Temple and Lehmann bounds for the Gaussian-screened Coulomb potential in the p wave

In the continuum in three dimensions, H = −½∇² + V(r) in atomic units, with V(r) = −e^(−0.005r²)/r. Bound the lowest level E with ℓ = 1, using N-term polynomials in r times r² e^(−0.5r) or in r² times r² e^(−0.05r²) as reduced radial functions. Errors are relative to the binding energy.

Bounds are rounded outwards (lower ones down, upper ones up), and Temple's parameter ρ is rounded down. Errors and the gap come from the printed numbers.

Temple's bound, E ≥ ⟨H⟩ − σ²/(ρ − ⟨H⟩) with σ² = ⟨H²⟩ − ⟨H⟩², follows from (H − E)(H − ρ) ≥ 0. It needs a ρ above ⟨H⟩ and no higher than the rest of this sector's spectrum. Interval arithmetic shows V + 1/r² ≥ −0.01536 + 0.004087905/sinh²(0.17r) − 0.29160678 sech²(0.17r). That Pöschl–Teller potential, a constant plus ½[α²s(s − 1)/sinh²(αr) − α²b(b + 1) sech²(αr)] with α = 0.17, s = 1.23 and b = 4.02, adds ½[−α²(b − s − 2n)²] to that constant for n nodes. It therefore has its second level at −0.01536 + ½[−(0.17·0.79)²] ≈ −0.02438, so take ρ = −0.025. For reference, node counting gives −0.103028629 < E < −0.103028628. The tables give the N-term Ritz upper bound, that state's variance and Temple bound, and Lehmann's lower bound. Brackets give errors from the middle of the node count's interval.

For u = r² e^(−0.5r), Hu/u = 1/r − 0.125 − e^(−0.005r²)/r. ⟨1/r⟩ = 1/4 = 0.25 and ⟨e^(−0.005r²)/r⟩ ≈ 0.22734755, so ⟨H⟩ ≈ −0.10234755. The square is 1/r² − 0.25/r + 0.015625 − 2e^(−0.005r²)/r² + 0.25e^(−0.005r²)/r + e^(−0.01r²)/r², so ⟨H²⟩ ≈ 0.08333333 − 0.06250000 + 0.01562500 − 0.15735364 + 0.05683689 + 0.07460349 ≈ 0.01054507 and σ² ≈ 0.00007005. Temple subtracts 0.00007005/0.07735 ≈ 0.0009056.
With u normalized and ru added, the matrices of 1, H and H² are S ≈ [[1, 5], [5, 30]], H ≈ [[−0.102348, −0.493291], [−0.493291, −2.35995]] and G ≈ [[0.0105451, 0.0510275], [0.0510275, 0.274026]]. From the unrounded entries, Ritz's equation is λ² + 0.099493251λ − 0.00036018883 ≈ 0. Lehmann's bound, the best Temple bound in the span, is the root below ρ of det(G − ρH − λ(H − ρS)), here λ² − 0.088847232λ − 0.019794821 ≈ 0.
N | Ritz | its σ² | its Temple bound | Lehmann
1 | −0.102347 (0.66%) | 0.0000700 | −0.10326 (0.22%) | −0.10326 (0.22%)
2 | −0.102990 (0.037%) | 0.0000251 | −0.10332 (0.28%) | −0.103118 (0.087%)
3 | −0.1030188 (0.0095%) | 5.76×10⁻⁶ | −0.103093 (0.062%) | −0.103048 (0.019%)
4 | −0.103028369 (0.00025%) | 9.23×10⁻⁸ | −0.10302956 (0.00090%) | −0.10302894 (0.00030%)
6 | −0.1030286217 (6.6×10⁻⁶%) | 9.10×10⁻⁹ | −0.10302874 (0.00011%) | −0.103028656 (0.000027%)
At N = 6 (0.9 s), the Ritz state's innermost 1% of probability carries 72% of σ², and its outermost 1% carries 6%. The node count's ρ = −0.0169 would take Lehmann's bound to −0.103028646 (0.000017%).

For u = r² e^(−0.05r²), Hu/u = 0.25 − 0.005r² − e^(−0.005r²)/r. ⟨r²⟩ = 25 and ⟨e^(−0.005r²)/r⟩ = 160√10/(1323√π) ≈ 0.2157671, so ⟨H⟩ ≈ −0.0907671. The square is 0.0625 − 0.0025r² + 0.000025r⁴ − 0.5e^(−0.005r²)/r + 0.01r e^(−0.005r²) + e^(−0.01r²)/r², so ⟨H²⟩ ≈ 0.0625000 − 0.0625000 + 0.0218750 − 0.1078835 + 0.0410985 + 0.0577856 ≈ 0.012876 and σ² ≈ 0.004637. Temple subtracts 0.004637/0.06577 ≈ 0.07050.
Adding r²u gives S ≈ [[1, 25], [25, 875]], H ≈ [[−0.0907671, −2.23485], [−2.23485, −45.5493]] and G ≈ [[0.0128756, 0.273544], [0.273544, 8.4491]]. From the unrounded entries, Ritz's equation is λ² + 0.0529120λ − 0.00344071 ≈ 0. Lehmann's is λ² − 0.0299996λ − 0.0291458 ≈ 0.
N | Ritz | its σ² | its Temple bound | Lehmann
1 | −0.090 (13%) | 0.00464 | −0.162 (57%) | −0.162 (57%)
2 | −0.090 (13%) | 0.00473 | −0.163 (58%) | −0.157 (52%)
3 | −0.0986 (4.3%) | 0.00345 | −0.146 (42%) | −0.130 (26%)
4 | −0.0990 (3.9%) | 0.00345 | −0.146 (42%) | −0.129 (25%)
6 | −0.1010 (2.0%) | 0.00278 | −0.138 (34%) | −0.121 (17%)
8 | −0.1018 (1.2%) | 0.00230 | −0.132 (28%) | −0.117 (14%)
At N = 8 (50 ms), the Ritz state's innermost 1% of probability carries 71% of σ², and its outermost 1% carries 2%.

With ρ = −0.025, the tables give at best −0.103028656 ≤ E ≤ −0.1030286217, a gap of 0.000033%.